Randomly cut springs in a harmonic body-centred cubic lattice: the zero-point energy

Atoms of mass 1 on an infinite body-centred cubic lattice move in three dimensions. A spring along the unit vector d costs ½K(d·(x_i − x_j))², with K = 1 to first neighbours (4 springs per atom). Independently, with probability 1/2, each spring is removed.
Bound the quantum ground-state energy per atom, e, with ħ = 1.

Bounds and ranges, including those in percent, are rounded outwards (lower ends down, upper ends up). Gaps and other percentages come from the printed bounds.

Let ξ = 1 or 0 be the factor on a spring's stiffness, so that ξ_k = ⟨ξᵏ⟩ = 1/2 for every k ≥ 1. With D the force-constant matrix in mass-weighted coordinates, e = ½ tr √D per atom. This is 2.2869 to 2.2899 if every ξ = 1, and 0 if every ξ = 0. It is jointly concave in the ξ's and, as a trace norm, jointly convex in their square roots. By Jensen's inequality, the uniform crystal with ξ = 1/2 gives e ≤ 1.620, and that with ξ = 1/4 = ⟨√ξ⟩² gives e ≥ 1.143. The latter is also the energy of two pure domains, up to rounding.

At most μ₀ = 2 modes per atom can have ω > 0. The moments μ_k = tr Dᵏ per atom are sums over closed walks on the springs. Staying on one has the weight K(1/m_i + 1/m_j), and stepping to another at the same atom ±K/m times the cosine of their angle. Using one spring j times brings a factor ξ_j:
μ₁ = 8ξ₁ = 4
μ₂ = 16ξ₂ + (40/3)ξ₁² = 34/3
μ₃ = 32ξ₃ + 80ξ₁ξ₂ + (80/9)ξ₁³ = 334/9
μ₄ = 64ξ₄ + (640/3)ξ₁ξ₃ + (3112/27)ξ₂² + (3856/27)ξ₁²ξ₂ − (176/27)ξ₁⁴ = 3553/27

Now 2e sums ω over the modes, and μ_k sums ω²ᵏ. By Hölder's inequality, e ≤ ½√(μ₀μ₁) ≤ 1.4143 and e ≥ ½√(μ₁³/μ₂) ≥ 1.1881. Polynomials that are nonnegative for ω ≥ 0 and have no odd power beyond ω, summed over the modes, do better:
(ω − 1)²(ω − 2)²(ω² + 6ω + 11) = ω⁶ − 12ω⁴ + 75ω² − 108ω + 44 ≥ 0, so 216e ≤ 44μ₀ + 75μ₁ − 12μ₂ + μ₃, or e ≤ 1.3385.
ω(ω − 1.5)²(ω − 2)²(244ω³ + 1708ω² + 4309ω + 4116) = 244ω⁸ − 3194ω⁶ + 16155.25ω⁴ − 47655ω² + 37044ω ≥ 0, so 74088e ≥ 47655μ₁ − 16155.25μ₂ + 3194μ₃ − 244μ₄, or e ≥ 1.2681.

Such polynomials with n double roots need the moments up to μ_2n, and the best roots are Gauss nodes. The moments are exact, from an expansion in the fluctuations of ξ with the listed number of terms.
n | μ_2n/μ_(2n−1) | terms | e ≥ | e ≤ | gap/upper bound | seconds from n − 1 to n
2 | 3.55 | 4053 | 1.278 | 1.337 | 4.4% | 0.01
3 | 3.87 | 69117 | 1.3027 | 1.3251 | 1.7% | 0.2
4 | 4.05 | 1161273 | 1.3116 | 1.3222 | 0.80% | 5
In all, 1.3116 ≤ e ≤ 1.3222.

The random mixture lies 14.5% to 15.7% above two pure domains. At other probabilities, with n = 3:
probability | μ₁ | μ₂ | e ≥ | e ≤ | excess over domains
0.1 | 7.2 | 25.2 | 2.101 | 2.150 | 1.9% to 4.5%
0.25 | 6 | 19.5 | 1.831 | 1.905 | 6.6% to 11.1%
0.75 | 2 | 29/6 | 0.68366 | 0.68635 | 19.4% to 20.1%
0.9 | 0.8 | 26/15 | 0.279446 | 0.279653 | 22.0% to 22.3%